Delsarte–Yudin bounds for 12 particles on a circle with the flat-topped repulsion exp(−(r/0.8)³)

N = 12 classical particles lie on the unit circle in ℝ², and r is the chord between two. The energy E sums exp(−(r/0.8)³) over all 66 pairs, and E₀ is its minimum. Particles may coincide.

Bounds, including those on the energy's second difference in N, are rounded outwards (lower ones down, upper ones up). Gaps and the slack on the trial come from the printed bounds.

Write exp(−(r/0.8)³) as f(t), with t = x·y = 1 − r²/2. For a pair at the angle θ put P_k(t) = cos kθ. By the addition theorem, each structure factor S_k = 1 + (1/6) Σ_pairs P_k(t) is a sum of squares. For h = Σ c_k P_k,
E = 72 c₀ − 6 h(1) + Σ_pairs (f − h) + 6 Σ_(k≥1) c_k S_k,
so E₀ ≥ 72 c₀ − 6 h(1) if h ≤ f and c₁, c₂, … ≥ 0. Numerically f = 0.235 + 0.411 P₁ + 0.270 P₂ + 0.121 P₃ + 0.0222 P₄ − 0.0176 P₅ − 0.0207 P₆ − 0.0121 P₇ + … The negative P₅ term rules out h = f.

Linear programs find h, and interval arithmetic proves h ≤ f. The dual optimum (uncertified) gives a particle w partners at each contact point t, and its first negative S_k shows the least degree worth trying next.
degree | t (w) with w ≥ 0.01 | f(t) | lower bound | next S_k ≤ −0.002 (k ≤ 30) | seconds
1 | −0.091 (11) | 0.002 | 0.12 | S₂ = −9.8 | 0.03
2 | −1 (3.9), 0.4 (7.1) | 2×10⁻⁷, 0.077 | 3.28 | S₃ = −9.6 | 0.04
3 | −0.733 (5.7), 0.572 (5), 1 (0.31) | 3×10⁻⁶, 0.213, 1 | 8.22 | S₄ = −8.1 | 0.04
4 | −1 (1.8), −0.561 (3.9), 0.446 (4.2), 1 (1.1) | 2×10⁻⁷, 2×10⁻⁵, 0.102, 1 | 9.3605 | S₇ = −2.6 | 0.03
7 | −0.979 (2.1), −0.528 (3.7), 0.456 (4.1), 1 (1.1) | 2×10⁻⁷, 3×10⁻⁵, 0.109, 1 | 9.3762 | S₈ = −2.3 | 0.03
9 | −0.994 (2), −0.537 (3.5), −0.27 (0.43), 0.485 (4), 1 (1) | 2×10⁻⁷, 3×10⁻⁵, 0.0004, 0.13, 1 | 9.40186 | S₁₀ = −0.95 | 0.04
12 | −1 (2), −0.5 (4), 0.5 (4), 1 (1) | 2×10⁻⁷, 4×10⁻⁵, 0.142, 1 | 9.4048647 | – | 0.06

The best of 300 descents puts the particles on 6 sites, to within r = 0.02: 6 sites holding 2. Pairs of sites lie at t = −1 (×3), −1/2 (×6), 1/2 (×6). Its S_k start 0, 0, 0, 0, 0, 12, 0. Its verified energy gives 9.4048647 ≤ E₀ ≤ 9.4048648. Random positions average 15.516, so the correlation energy (the amount that the upper bound saves) is 6.111. Relative to the correlation energy, the gap is 152% at degree 1, 100% at 2, 19% at 3, 0.73% at 4, 0.47% at 7, 0.049% at 9 and under 0.0001% at 12.

A short certificate is exactly
h = 0.213906 + 0.37599 P₁ + 0.24955 P₂ + 0.1176 P₃ + 0.03191 P₄ + 0.00458 P₇ + 0.00462 P₈ + 0.00184 P₉,
with h ≤ f proved on 33 subintervals. It has h(1) = 0.999996 against f(1) = 1, so E₀ ≥ 9.40125. Its slack on the trial is 0.00361. From unrounded values, the S_k supply under 0.1% of that. The table shares out the rest, assigning the trial's pairs to the nearest local minimum of f − h.
t | P₁, P₂, P₃, P₄, P₇, P₈, P₉ | f | h | pairs | share of slack
−0.994 | −0.994, 0.976, −0.946, 0.905, −0.72, 0.64, −0.552 | 2×10⁻⁷ | −0.000014 | 12 | 8.0%
−0.539 | −0.539, −0.419, 0.991, −0.649, −0.747, −0.158, 0.917 | 0.000026 | 0.000025 | 24 | 12.1%
−0.269 | −0.269, −0.855, 0.729, 0.463, 0.944, −0.571, −0.637 | 0.000372 | 0.000365 | 0 | 0%
0.485 | 0.485, −0.53, −0.999, −0.439, 0.392, −0.614, −0.988 | 0.129812 | 0.129796 | 24 | 79.2%
1 | 1, 1, 1, 1, 1, 1, 1 | 1.000000 | 0.999996 | 6 | 0.7%

The same h gives E₀ ≥ 0.106953N² − 0.499998N for every N.
N | lower | trial's sites × occupancy | upper
10 | 5.695 | 5×2 | 5.838
11 | 7.441 | 5×2 + 1×1 | 7.640
12 | 9.40125 | 6×2 | 9.4048648
13 | 11.575 | 1×3 + 5×2 | 11.872
14 | 13.962 | 2×3 + 4×2 | 14.388
With the best bounds for 12, this puts E₀(13) − 2E₀(12) + E₀(11) between 0.20 and 0.71.

Must particles come close? If all pairs have r ≥ r₀, h ≤ f is only needed there, and degree 30 gives E ≥ 9.41103 for r₀ = 0.02. That exceeds the upper bound, so every ground state has a pair with r < 0.02.